Weighted Anderson clusters for the spin-½ Heisenberg J₁–J₂ chain with ring exchange

Each site n ∈ ℤ has a spin Sₙ of length ½ (ħ = 1), and

H = Σₙ [Sₙ·Sₙ₊₁ + 0.75 Sₙ·Sₙ₊₂ + R(Sₙ, Sₙ₊₁, Sₙ₊₃, Sₙ₊₂)],

where R is the cyclic permutation of four spins plus its inverse. Bound the ground-state energy per site, e, by sharing each coupling among its copies in a finite cluster, equally and then optimally.

Gaps come from the printed, rounded bounds.

If the translates of K add up to H, then e is at least K's lowest level. All bounds are verified and rounded outwards. On S₁…S₄, equal shares give

K = (1/3) (S₁·S₂ + S₂·S₃ + S₃·S₄) + (3/8) (S₁·S₃ + S₂·S₄) + R(S₁, S₂, S₄, S₃).

For total spin 1, with S₁ + S₂ and S₁ + S₂ + S₃ of lengths (0, ½), (1, ½) or (1, 3/2), the matrix is [[−7/6, −5√3/16, 19√6/48], [−5√3/16, −41/72, 55√2/144], [19√6/48, 55√2/144, −101/144]]. The sectors of K begin at −2.250 for total spin 0 (2 multiplets), −109/48 ≈ −2.271 for 1 (3) and 2.4375 for 2 (1). So e ≥ −109/48.

On S₁…S₆, equal shares give

K = (1/5) (S₁·S₂ + S₂·S₃ + S₃·S₄ + S₄·S₅ + S₅·S₆) + (3/16) (S₁·S₃ + S₂·S₄ + S₃·S₅ + S₄·S₆) + (1/3) [R(S₁, S₂, S₄, S₃) + R(S₂, S₃, S₅, S₄) + R(S₃, S₄, S₆, S₅)].

The sectors of K begin at −401/240 ≈ −1.671 for total spin 0 (5 multiplets), −1.93405 for 1 (9), −0.890 for 2 (5) and 2.4375 for 3 (1). So e ≥ −1.935.

The lowest multiplet has ⟨S₁·S₂⟩ = −0.18, ⟨S₂·S₃⟩ = −0.12, ⟨S₃·S₄⟩ = −0.16, ⟨S₄·S₅⟩ = −0.12 and ⟨S₅·S₆⟩ = −0.18; ⟨S₁·S₃⟩ = −0.10, ⟨S₂·S₄⟩ = −0.15, ⟨S₃·S₅⟩ = −0.15 and ⟨S₄·S₆⟩ = −0.10; ⟨R(S₁, S₂, S₄, S₃)⟩ = −1.57, ⟨R(S₂, S₃, S₅, S₄)⟩ = −1.92 and ⟨R(S₃, S₄, S₆, S₅)⟩ = −1.57. To first order, moving part of a positive coupling to a copy with a higher mean raises the level, though the joint optimum need not follow this for every copy. Optimizing and rounding gives

K = 0.09 S₁·S₂ + 0.32 S₂·S₃ + 0.18 S₃·S₄ + 0.32 S₄·S₅ + 0.09 S₅·S₆ + 0.15 S₁·S₃ + 0.225 S₂·S₄ + 0.225 S₃·S₅ + 0.15 S₄·S₆ + 0.415 R(S₁, S₂, S₄, S₃) + 0.17 R(S₂, S₃, S₅, S₄) + 0.415 R(S₃, S₄, S₆, S₅).

The sectors of K begin at −1.864 for total spin 0, −1.874 for 1, −1.116 for 2 and 2.4375 for 3. So e ≥ −1.874. This cluster's −1.873 in the table below uses the shares before rounding.

Matrix-product states of bond dimension χ give e ≤ −1.056 (χ = 2), −1.186 (χ = 4), −1.318 (χ = 8), −1.355 (χ = 16), −1.371 (χ = 32) and −1.375 (χ = 48). The table has each cluster's lower bound with equal shares, that level's total spin, and the bound with optimized shares. A gap is the distance to −1.375 as a fraction of that bound's depth below the infinite-temperature energy of 0.25.

cluster | states | equal shares | total spin | gap | optimized | gap | time
S₁…S₄ | 16 | −109/48 | 1 | 55% | −2.263 | 55% | 0.01 s
S₁…S₅ | 32 | −2.276 | ½ | 55% | −2.2625 | 55% | 0.02 s
S₁…S₆ | 64 | −1.935 | 1 | 34% | −1.873 | 31% | 0.02 s
S₁…S₇ | 128 | −1.726 | ½ | 22% | −1.632 | 16% | 0.04 s
S₁…S₈ | 256 | −1.651 | 0 | 17% | −1.575 | 12% | 0.2 s
S₁…S₉ | 512 | −1.585 | ½ | 13% | −1.533 | 9.7% | 0.5 s
S₁…S₁₀ | 1024 | −1.631 | 0 | 16% | −1.526 | 9.3% | 1 s
S₁…S₁₁ | 2048 | −1.574 | 3/2 | 12% | −1.496 | 7.4% | 5 s
S₁…S₁₂ | 4096 | −1.560 | 0 | 11% | −1.474 | 6.1% | 5 s
S₁…S₁₃ | 8192 | −1.526 | ½ | 9.3% | −1.460 | 5.2% | 9 s
S₁…S₁₄ | 16384 | −1.508 | 1 | 8.2% | −1.449 | 4.6% | 30 s

So −1.449 ≤ e ≤ −1.375. The lower bound comes from the row S₁…S₁₄, by a separate certificate that is not printed. Optimized, S₁…S₁₁ already beats the −1.508 of 14 spins with equal shares. On S₁…S₁₁ optimizing gains 0.078. With the rest kept equal, reweighting Sₙ·Sₙ₊₁ alone recovers 5% of the unrounded gain; Sₙ·Sₙ₊₂ alone, 10%; R(Sₙ, Sₙ₊₁, Sₙ₊₃, Sₙ₊₂) alone, 85%.

On S₁…S₁₄, the rounded shares below, listed from left to right, prove e ≥ −1.457. This cluster's −1.449 in the table above uses the shares before rounding. At the optimum, some state of the lowest level gives all copies of a term one mean. The means are uncertified.

term | copies' means at equal shares | new shares | common mean at the optimum | trial state
Sₙ·Sₙ₊₁ | −0.19, −0.06, −0.14, −0.16, −0.16, −0.11, −0.10, −0.11, −0.16, −0.16, −0.14, −0.06, −0.19 | 0.02, 0.03, 0.03, 0.09, 0.12, 0.14, 0.14, 0.14, 0.12, 0.09, 0.03, 0.03, 0.02 | −0.148 | −0.151
Sₙ·Sₙ₊₂ | −0.18, −0.14, −0.12, −0.07, −0.08, −0.18, −0.18, −0.08, −0.07, −0.12, −0.14, −0.18 | 0, 0.02, 0.05, 0.08, 0.11, 0.11, 0.11, 0.11, 0.09, 0.05, 0.02, 0 | −0.106 | −0.102
R(Sₙ, Sₙ₊₁, Sₙ₊₃, Sₙ₊₂) | −1.68, −1.49, −1.18, −0.84, −1.20, −1.26, −1.20, −0.84, −1.18, −1.49, −1.68 | 0.04, 0.05, 0.08, 0.13, 0.13, 0.14, 0.13, 0.13, 0.08, 0.05, 0.04 | −1.221 | −1.148

Periodic rings have the uncertified energies per site −1.3640 for 14 sites (above [−1.449, −1.375]), −1.4269 for 15 (inside) and −1.3793 for 16 (inside).